Closed-walk bounds for the Γ-matrix Kitaev model on a four-coordinated trigonal net, K = (3, 1, 1)

Spins 3/2, each with five anticommuting Hermitian matrices Γ that square to 1, sit on an infinite four-coordinated trigonal net. Its 3D cell has twelve sites (A1 to A12), and A10(−1,0,0) is A10 shifted by (−1,0,0) cells. Each cell's 24 bonds form three symmetry classes:
class 1, K₁ = 3: A1–A7, A2–A8, A3–A11, A4–A9, A5–A10(−1,0,0), A6–A12 (making dimers)
class 2, K₂ = 1: A1–A3, A2–A5(1,0,−1), A4–A6(0,−1,0), A7–A11(0,1,0), A8–A10, A9–A12(1,−1,0) (making dimers)
class 3, K₃ = 1: A1–A2, A1–A6(0,0,−1), A2–A4(0,0,−1), A3–A4, A3–A5, A5–A6, A7–A8(−1,0,0), A7–A12, A8–A9(0,1,−1), A9–A11(0,0,1), A10–A11, A10–A12(1,−1,0) (making hexagons)
A site uses a different Γ for each of its bonds in H = Σ K ΓᵢΓⱼ. Bound the ground-state energy per site, e, without assuming a flux sector.

Bounds are rounded outwards (lower ones down, upper ones up), and any percentage after “over” down. Gaps come from the printed bounds.

Kitaev's mapping turns H into free Majorana fermions with conserved bond signs uᵢⱼ = −uⱼᵢ = ±1. For the best signs, e = −⟨|ε|⟩/2, averaged over the eigenvalues ε of Mᵢⱼ = iKuᵢⱼ. Row sums show |ε| ≤ 6. The moments μₙ = ⟨εⁿ⟩ count closed walks, and odd loops cancel against their reverses. Let w₁, w₂, w₃, w₄, w₅, w₆ be the mean product of iu around these loops, from −1 (π flux) to 1:
w₁: A1–A3–A5–A6–A12–A7, twelve hexagons a cell
w₂: A1–A2–A8–A10–A11–A3, six hexagons a cell
w₃: A1–A2–A4(0,0,−1)–A3(0,0,−1)–A5(0,0,−1)–A6(0,0,−1), two hexagons a cell
w₄: A1–A2–A8–A10–A5(1,0,0)–A2(0,0,1)–A4–A3, twelve octagons a cell
w₅: A1–A3–A4–A2(0,0,1)–A1(0,0,1)–A6–A12–A7, twelve octagons a cell
w₆: A1–A2–A8–A10–A12(1,−1,0)–A9–A4–A3, twelve octagons a cell
With ΣK² = 12 at A1,
  μ₂ = 12
  μ₄ = 204
  μ₆ = 4056 + 108w₁ + 54w₂ + 2w₃
  μ₈ = 87564 + 7200w₁ + 3600w₂ + 176w₃ + 144w₄ + 144w₅ + 144w₆
  μ₁₀ = 1988232 + 317340w₁ + 158670w₂ + 9450w₃ + 12960w₄ + 12960w₅ + 12960w₆ + 12970v
where −1 ≤ v ≤ 1 averages the 246 further loops a cell that 10 steps can trace.

Cauchy–Schwarz gives e ≥ −√μ₂/2 ≥ −1.7321. An even polynomial that touches t = |ε| from above at 3 and 5 uses more:
  17775 + 3811t² − 83t⁴ + t⁶ − 15360t = (t − 3)²(t − 5)²(79 + 16t + t²) ≥ 0.
Averaging gives 15360⟨|ε|⟩ ≤ 50631 + 108w₁ + 54w₂ + 2w₃, which is at most 50795, at w₁ = 1, w₂ = 1 and w₃ = 1. So e ≥ −10159/6144 > −1.6535.

For a trial sector, take u = 1 along each bond as listed, but −1 on A4–A9, A1–A2, A1–A6(0,0,−1), A5–A6, A3(0,0,1)–A11(0,0,1), A2(0,0,1)–A4, A7(0,0,1)–A12(0,0,1) and A8(0,0,1)–A9(0,1,0), repeated by (1,0,0), (0,1,1) and (0,1,−1). Then w₁ = 1, w₂ = 1, w₃ = −1, w₄ = 1, w₅ = −1 and w₆ = 1, and this sector has μ₄ = 204 and μ₆ = 4216. Hölder's inequality gives e ≤ −√(μ₂³/μ₄)/2 ≤ −1.4552, and polynomials under |ε| of degree 8, 12 and 32 give −1.5829, −1.6096 and −1.6299. An uncertified band sum is −1.6305.

Any even polynomial above |ε| on [0, 6] bounds e from below once every loop is given its worst flux. A linear program picks one of each degree, and Sturm's theorem checks it. The last two columns describe the uncertified optimum, and like the gap they use the loop relations.
degree | loop types | e ≥ | with loop relations | relative gap to −1.6299 | touches at t | w₁, w₂, w₃, w₄
2 | 0 | −1.7321 | −1.7321 | 6.3% | 3.5 | –
4 | 0 | −1.6788 | −1.6788 | 3.0% | 3.1, 6.0 | –
6 | 3 | −1.6501 | −1.6501 | 1.2% | 2.6, 4.8 | 1, 1, 1
8 | 6 | −1.6442 | −1.6431 | 0.81% | 2.3, 4.4, 6.0 | 1, 1, −1, 1
10 | 31 | −1.6381 | −1.6372 | 0.45% | 2.0, 3.8, 5.4 | 1, 1, 1, 1
12 | 140 | −1.6372 | −1.6349 | 0.31% | 1.8, 3.5, 5.0, 6.0 | 1, 1, 1, 1
Loops of types 1 and 2 merge into one of type 4, whose sign is their product. That relation requires w₁ + w₂ − w₄ ≤ 1. Without the relations, the optimum at degree 8 has w₁ = 1, w₂ = 1 and w₄ = −1, which makes the left side 3.

The best lower bound is the table's entry for degree 12 with loop relations, from a separate polynomial that isn't printed. So −1.6349 ≤ e ≤ −1.6299. At degree 12 with the loop relations, w₁ ≤ −0.49 would force e ≥ −1.6297, so over 25% of those hexagons have zero flux; and w₂ ≤ −0.45 would force e ≥ −1.6297, so over 27% of those hexagons have zero flux. The 0.005 between the bounds is too wide for this energy argument to fix the sign of w₁, w₂ or w₃. Only w₁, w₂ and w₃ were tested in this way.